Classical Heisenberg spins on the diamond lattice, with J₁, J₃ and J₅

The infinite diamond lattice has sites (0,0,0), (1,1,1), repeated with periods (2,2,0), (2,0,2) and (0,2,2), with metric R² = x² + y² + z². Each site has a classical unit vector S in three dimensions, and H = Σ J Sᵢ·Sⱼ, counting each pair once, with couplings labelled by symmetry class.

class | R² | example | pairs per site
1 | 3 | (0,0,0) to (1,1,1) | 2
3 | 11 | (0,0,0) to (−3,1,1) | 6
5 | 19 | (0,0,0) to (3,3,1) | 6

Bound the ground-state energy per site, E₀, for (J₁, J₃, J₅) = (−6, 2, −1), (10, −3, 1), (3, −1, −1) and (−3, 1, 1).

The Luttinger–Tisza method relaxes |S| = 1 on every site to ⟨|S|²⟩ = 1 on average. The energy is then a quadratic form in Fourier modes, so E₀ ≥ min λ(k), where λ is the lowest eigenvalue of Λ = ½ Σ J e^(ik·r), summed over the separations r from one sublattice to another. Here k·r = ux + vy + wz, and the sublattices are those of (0,0,0) and (1,1,1). The nonzero upper entries are
Λ₁₂ = 2J₁(cos u cos v cos w − i sin u sin v sin w) + 2J₃(cos 3u cos v cos w + i sin 3u sin v sin w + cos u cos 3v cos w + i sin u sin 3v sin w + cos u cos v cos 3w + i sin u sin v sin 3w) + 2J₅(cos 3u cos 3v cos w − i sin 3u sin 3v sin w + cos 3u cos v cos 3w − i sin 3u sin v sin 3w + cos u cos 3v cos 3w − i sin u sin 3v sin 3w)

Symmetric points of the zone, with some exact eigenvalues, are:
k₁ = (0°, 0°, 0°): −2J₁ − 6J₃ − 6J₅, 2J₁ + 6J₃ + 6J₅
k₂ = (90°, 0°, 0°): 0 (×2)
k₃ = (90°, 45°, 0°): 0 (×2)
k₄ = (45°, 45°, 45°): 3J₃ − J₁ − 3J₅, J₁ − 3J₃ + 3J₅

For (−6, 2, −1), in terms of each class's mean C = ⟨Sᵢ·Sⱼ⟩, the energy per site is E = −12C₁ + 12C₃ − 6C₅ ≥ −30. A squared sum of the spins a, b, c, … of a cluster is never negative, and averaging it over the cluster's symmetry images constrains these means. Brackets give the classes of its pairs.
On the tetrahedron a (3,1,−1), b (0,0,0), c (3,−1,1), d (0,2,2) [ac, bd in a further class 2, with R² = 8; ab, bc in 3; ad, cd in 5], ⟨|a + b + c − d|²⟩ = 4 + 4C₃ − 4C₅, so L₁ = 1 + C₃ − C₅ ≥ 0.
On the tetrahedron a (0,0,0), b (2,2,0), c (3,−1,1), d (1,1,1) [ad, bd in 1; ab, cd in 2; ac, bc in 3], ⟨|a + b + c − d|²⟩ = 4 − 4C₁ + 4C₃, so L₂ = 1 − C₁ + C₃ ≥ 0.
On a (1,−1,−1), b (−1,1,−1), c (0,0,0), d (2,2,0), e (−1,−1,1), f (1,1,1), g (2,0,2), k (0,2,2) [ac, bc, ce, cf, df, fg, fk in 1; ab, ae, af, be, bf, cd, cg, ck, dg, dk, ef, gk in 2; ad, ag, bd, bk, eg, ek in 3; ak, bg, de in 5], ⟨|b + e + f + k − a − c − d − g|²⟩ = 8 − 6C₁ + 4C₃ − 6C₅, so L₃ = 4 − 3C₁ + 2C₃ − 3C₅ ≥ 0. So E + 15 = (3/2)L₁ + (15/2)L₂ + (3/2)L₃ ≥ 0.
In floating point, λ = −6, 0, 0, −15 at the symmetric points. The least found is −15, at k₄.
Collinear spins at azimuth k·r + φ on the site at r (one φ for each sublattice), with k = (45°, 45°, 45°), φ = (0°, 45°), all at polar angle 90° (as whenever none is given), have C = (1/2, −1/2, 1/2) and E = −15. So E₀ = −15. Relative to the size of the upper bound, the gaps were 100% (bonds) and 0 (squares). The lower bound used only ⟨|S|²⟩ = 1, so it holds for every mode. The uniform mode has eigenvalue −6, so at magnetization M, E ≥ −15 + 9M², and a field h ≥ 18, which adds −hM, saturates the spins.

For (10, −3, 1), E = 20C₁ − 18C₃ + 6C₅ ≥ −44.
On the sites of L₂, ⟨|a + b − c + d|²⟩ = 4 + 4C₁ − 4C₃, so L₄ = 1 + C₁ − C₃ ≥ 0.
On the sites of L₁, ⟨|a − b + c + d|²⟩ = 4 − 4C₃ + 4C₅, so L₅ = 1 − C₃ + C₅ ≥ 0.
On a (1,−1,−1), b (3,1,−1), c (0,0,0), d (2,2,0), e (3,−1,1), f (1,1,1), g (2,0,2), k (0,2,2) [ac, bd, cf, df, eg, fg, fk in 1; ab, ae, af, be, bf, cd, cg, ck, dg, dk, ef, gk in 2; ad, ag, bc, bg, ce, de in 3; ak, bk, ek in 5], ⟨|a + b + c + d − e + f − g + k|²⟩ = 8 + 10C₁ − 4C₃ + 2C₅, so L₆ = 4 + 5C₁ − 2C₃ + C₅ ≥ 0. So E + 22 = 10L₄ + 4L₅ + 2L₆ ≥ 0.
Here λ = −8, 0, 0, −22 at the symmetric points. The least found is −22, at k₄.
Collinear spins with k = (45°, 45°, 45°), φ = (0°, −135°) have C = (−1/2, 1/2, −1/2) and E = −22. So E₀ = −22. The gaps were 100% (bonds) and 0 (squares).

For (3, −1, −1), E = 6C₁ − 6C₃ − 6C₅ ≥ −18.
On a (1,−1,−1), b (0,0,0), c (−2,2,0), d (−2,0,2), e (0,2,2) [ab in 1; bc, bd, be, cd, ce, de in 2; ac, ad, ae in 5], ⟨|2a + b − c − d − e|²⟩ = 8 + 4C₁ − 12C₅, so L₇ = 2 + C₁ − 3C₅ ≥ 0.
On the sites of L₃, ⟨|d + f + g + k − a − b − c − e|²⟩ = 8 + 10C₁ − 12C₃ − 6C₅, so L₈ = 4 + 5C₁ − 6C₃ − 3C₅ ≥ 0. So E + 6 = L₇ + L₈ ≥ 0.
Here λ = −6, 0, 0, −3 at the symmetric points. The least found is −6, at k₁.
Coplanar spins with k = (60°, 0°, 0°), φ = (0°, 180°) have C = (−1/2, 0, 1/2) and E = −6. So E₀ = −6. The gaps were 200% (bonds) and 0 (squares).

For (−3, 1, 1), E = −6C₁ + 6C₃ + 6C₅ ≥ −18.
On the sites of L₇, ⟨|2a − b + c + d + e|²⟩ = 8 − 4C₁ + 12C₅, so L₉ = 2 − C₁ + 3C₅ ≥ 0.
On the sites of L₃, ⟨|a + b − c + d + e − f + g + k|²⟩ = 8 − 10C₁ + 12C₃ + 6C₅, so L₁₀ = 4 − 5C₁ + 6C₃ + 3C₅ ≥ 0. So E + 6 = L₉ + L₁₀ ≥ 0.
Here λ = −6, 0, 0, −3 at the symmetric points. The least found is −6, at k₁.
Collinear spins with k = (0°, 0°, 0°), φ = (0°, 180°) have C = (−1, −1, −1) and E = −6. So E₀ = −6. The gaps were 200% (bonds) and 0 (squares).